Density-matrix bounds for ketene (H₂CCO) as the orbital space grows

The model geometry is planar C2v, with these bond lengths in Å: C1–C2 1.32; C2–O 1.16; C1–H1, C1–H2 1.09. Angles: C1–C2–O 180°, H1–C1–C2 120°. H(M) is the Coulomb Hamiltonian of 10 electrons in the 5 highest filled orbitals of restricted Hartree–Fock/def2-SVP and the first M − 5 of their MP2 natural virtual orbitals, with 6 inner orbitals (6 a₁) kept full. This finite model is defined by its integrals in double precision, and its lower bounds say nothing about the continuum.

Orbitals (C2v labels; main atomic weights; outer means beyond the valence shells):
1 (a₁): σ(C–C, C–H); C1 2p 38%, H 1s 24%, O 2p 15%
2 (b₂): mixed; C1 2p 30%, O 2p 28%, C2 2p 24%
3 (b₁): π(C2–O); O 2p 65%, C2 2p 30%
4 (b₂): σ(C–H); O 2p 44%, C1 2p 26%
5 (b₁): mixed π; C1 2p 63%, O 2p 21%
6 (b₁): π*(C1–C2, C2–O); C2 2p 53%, C1 2p 31%
7 (b₂): in-plane π*(C2–O); C2 2p 64%, O 2p 26%
8 (a₁): σ*(C1–C2); C1 2p 38%, C2 2s 27%, H 1s 25%
9 (b₂): σ*(C–H); H 1s 53%, C1 2p 38%
10 (a₁): partly outer
11 (b₁): outer C1 p

E(M) is its lowest singlet eigenvalue, in millihartree (mEh) from the Hartree–Fock determinant Φ, at −151.6082 hartree. How tight are the lower bounds at M = 6, 7, 9 and 11, and does a bound for one space hold in the next?

Energy bounds are rounded outwards (lower ones down, upper ones up), and the tabulated MP2, CCSD and CCSD(T) energies towards E. The gaps and percentages that follow come from the printed numbers, and are rounded up where marked ≤.

⟨H⟩ is linear in the one- and two-electron density matrices (the moments), so its minimum under conditions that every state obeys is a lower bound, here certified in interval arithmetic. The minimizing moments are called the optimum. With annihilators a, occupations n = a†a and their total N, ⟨B†B⟩ ≥ 0 for any linear combination B of monomials aa (D), a†a† (Q) or a†a (G). For aaa (T1) or a†aa (T2), the three-electron terms cancel in ⟨B†B + BB†⟩ ≥ 0. The moments are spin-invariant, and obey the sum rules ⟨X(N − 10)⟩ = ⟨XS_z⟩ = 0 for X = 1 or a†a.

The MP2 occupations of orbitals 6 to 11 are 0.045, 0.039, 0.011, 0.011, 0.0082, 0.0080. Full CI gives the trial states Ψ, which are numerically exact.
M | determinants | totally symmetric singlet functions | distinct moments | E ≤
6 | C(6,5)² = 36 | 10 | 135 | −20.5377
7 | C(7,5)² = 441 | 69 | 239 | −69.1523
9 | C(9,5)² = 15,876 | 1,408 | 534 | −95.749
11 | C(11,5)² = 213,444 | 15,512 | 1,081 | −121.587

Lower bounds, each with its gap over the correlation energy −E(M) and its seconds:
M | DQ | DQG | DQG+T1 | DQG+T1+T2
6 | −20.5378 (≤ 0.00049%, 0.04) | −20.5378 (≤ 0.00049%, 0.1) | −20.5378 (≤ 0.00049%, 0.2) | −20.5378 (≤ 0.00049%, 0.5)
7 | −197.7 (186%, 0.08) | −71.76 (3.8%, 0.2) | −71.088 (2.8%, 0.3) | −69.3059 (0.22%, 1.6)
9 | −759 (693%, 0.3) | −107.83 (13%, 0.5) | −100.66 (5.1%, 1.2) | −96.175 (0.44%, 6.1)
11 | −1508 (1140%, 0.8) | −143.9 (18%, 0.9) | −132.96 (9.4%, 3.8) | −122.265 (0.56%, 30)
At M = 6 there are only two holes, for which Q is exact.

At M = 7 (moments are uncertified), the DQG optimum violates T1, for example on orbitals 3 [π(C2–O)], 5 [mixed π] and 6 [π*(C1–C2, C2–O)]. Take B₁ = a₅↓a₅↑a₃↑ and B₂ = a₆↓a₆↑a₃↑ (braces are anticommutators).
rounded mean of | Ψ | DQG
{B₁†, B₁} = n₃↑n₅↑n₅↓ + (1−n₃↑)(1−n₅↑)(1−n₅↓) = 1 − n₃↑ − n₅↑ − n₅↓ + n₃↑n₅↑ + n₃↑n₅↓ + n₅↑n₅↓ | 0.9700 | 0.9699
{B₂†, B₂} = n₃↑n₆↑n₆↓ + (1−n₃↑)(1−n₆↑)(1−n₆↓) | 0.0144 | 0.0138
{B₁†, B₂} = [n₃↑ + (1−n₃↑)]a†₅↑a†₅↓a₆↓a₆↑ = a†₅↑a†₅↓a₆↓a₆↑ | −0.1142 | −0.1198
In the last column the cross term's size exceeds the Cauchy–Schwarz limit √(0.9699×0.0138) = 0.1157. For B = B₁ + 7B₂, ⟨B†B + BB†⟩ = 0.9699 + 49×0.0138 − 14×0.1198 = −0.0311, against 0.0768 in Ψ. Alone, this 2×2 block gives E ≥ −71.72, closing 1.5% of the gap.

At M = 7, the DQG optimum violates T2, for example on orbitals 3 [π(C2–O)], 5 [mixed π] and 6 [π*(C1–C2, C2–O)]. Take B₁ = a†₆↓a₅↑a₃↑ and B₂ = a†₅↓a₆↑a₃↑.
rounded mean of | Ψ | DQG
{B₁†, B₁} = n₃↑n₅↑(1−n₆↓) + (1−n₃↑)(1−n₅↑)n₆↓ = n₆↓ + n₃↑n₅↑ − n₃↑n₆↓ − n₅↑n₆↓ | 0.9634 | 0.9645
{B₂†, B₂} = n₃↑(1−n₅↓)n₆↑ + (1−n₃↑)n₅↓(1−n₆↑) | 0.0141 | 0.0143
{B₁†, B₂} = −[n₃↑ + (1−n₃↑)]a†₅↑a†₅↓a₆↓a₆↑ = −a†₅↑a†₅↓a₆↓a₆↑ | 0.1142 | 0.1198
In the last column the cross term's size exceeds the Cauchy–Schwarz limit √(0.9645×0.0143) = 0.1174. For B = B₁ − 8B₂, ⟨B†B + BB†⟩ = 0.9645 + 64×0.0143 − 16×0.1198 = −0.0371, against 0.0386 in Ψ. Alone, this 2×2 block gives E ≥ −71.72, closing 1.5% of the gap.

At M = 9, the DQG optimum violates T1, for example on orbitals 5 [mixed π], 6 [π*(C1–C2, C2–O)] and 9 [σ*(C–H)]. Take B₁ = a₉↑a₆↓a₆↑ and B₂ = a₉↑a₅↓a₅↑.
rounded mean of | Ψ | DQG
{B₁†, B₁} = n₆↑n₆↓n₉↑ + (1−n₆↑)(1−n₆↓)(1−n₉↑) = 1 − n₆↑ − n₆↓ − n₉↑ + n₆↑n₆↓ + n₆↑n₉↑ + n₆↓n₉↑ | 0.9559 | 0.9600
{B₂†, B₂} = n₅↑n₅↓n₉↑ + (1−n₅↑)(1−n₅↓)(1−n₉↑) | 0.0168 | 0.0103
{B₁†, B₂} = [n₉↑ + (1−n₉↑)]a†₆↑a†₆↓a₅↓a₅↑ = a†₆↑a†₆↓a₅↓a₅↑ | −0.1061 | −0.1122
In the last column the cross term's size exceeds the Cauchy–Schwarz limit √(0.9600×0.0103) = 0.0994. For B = B₁ + 7B₂, ⟨B†B + BB†⟩ = 0.9600 + 49×0.0103 − 14×0.1122 = −0.1061, against 0.2937 in Ψ. Alone, this 2×2 block gives E ≥ −107.77, closing 0.5% of the gap.

At M = 9, the DQG optimum violates T2, for example on orbitals 4 [σ(C–H)], 5 [mixed π], 6 [π*(C1–C2, C2–O)], 7 [in-plane π*(C2–O)] and 9 [σ*(C–H)]. Take B₁ = a†₄↓a₉↓a₆↑ and B₂ = a†₇↓a₉↓a₅↑.
rounded mean of | Ψ | DQG
{B₁†, B₁} = (1−n₄↓)n₆↑n₉↓ + n₄↓(1−n₆↑)(1−n₉↓) = n₄↓ − n₄↓n₆↑ − n₄↓n₉↓ + n₆↑n₉↓ | 0.956 | 0.960
{B₂†, B₂} = n₅↑(1−n₇↓)n₉↓ + (1−n₅↑)n₇↓(1−n₉↓) | 0.007 | 0.000
{B₁†, B₂} = [n₉↓ + (1−n₉↓)]a†₆↑a†₇↓a₅↑a₄↓ = a†₆↑a†₇↓a₅↑a₄↓ | 0.035 | 0.052
In the last column B₂ has a mean square of about zero, which by Cauchy–Schwarz leaves no room for such a cross term. For B = B₁ − 12B₂, ⟨B†B + BB†⟩ = 0.960 + 144×0.000 − 24×0.052 = −0.288, against 1.124 in Ψ. Alone, this 2×2 block gives E ≥ −107.75, closing 0.7% of the gap.

The best bounds enclose the fall in E at each step. The last two columns name the first trial state that lies below the smaller space's lower bound.
step | at least | at most | undercuts DQG | undercuts DQ
6 → 7 | −20.5378 − (−69.1523) = 48.6145 | −20.5377 − (−69.3059) = 48.7682 | M = 7 | M = 7
7 → 9 | −69.3059 − (−95.749) = 26.4431 | −69.1523 − (−96.175) = 27.0227 | M = 9 | none here
9 → 11 | −96.175 − (−121.587) = 25.412 | −95.749 − (−122.265) = 26.516 | M = 11 | none here
So a bound does not carry over: the best one for M = 6, 7 or 9 is provably false in the next space.

Floating-point approximations, and the side of E(M) on which the bounds put them:
M | MP2 | CCSD | CCSD(T)
6 | −14.5 above | −20.5377 undecided | −20.5377 undecided
7 | −55.5 above | −66.1 above | −68.64 above
9 | −79.7 above | −92.3 above | −95.27 above
11 | −103.0 above | −118.0 above | −121.01 above
With all 41 virtual orbitals, MP2 gives −226.9.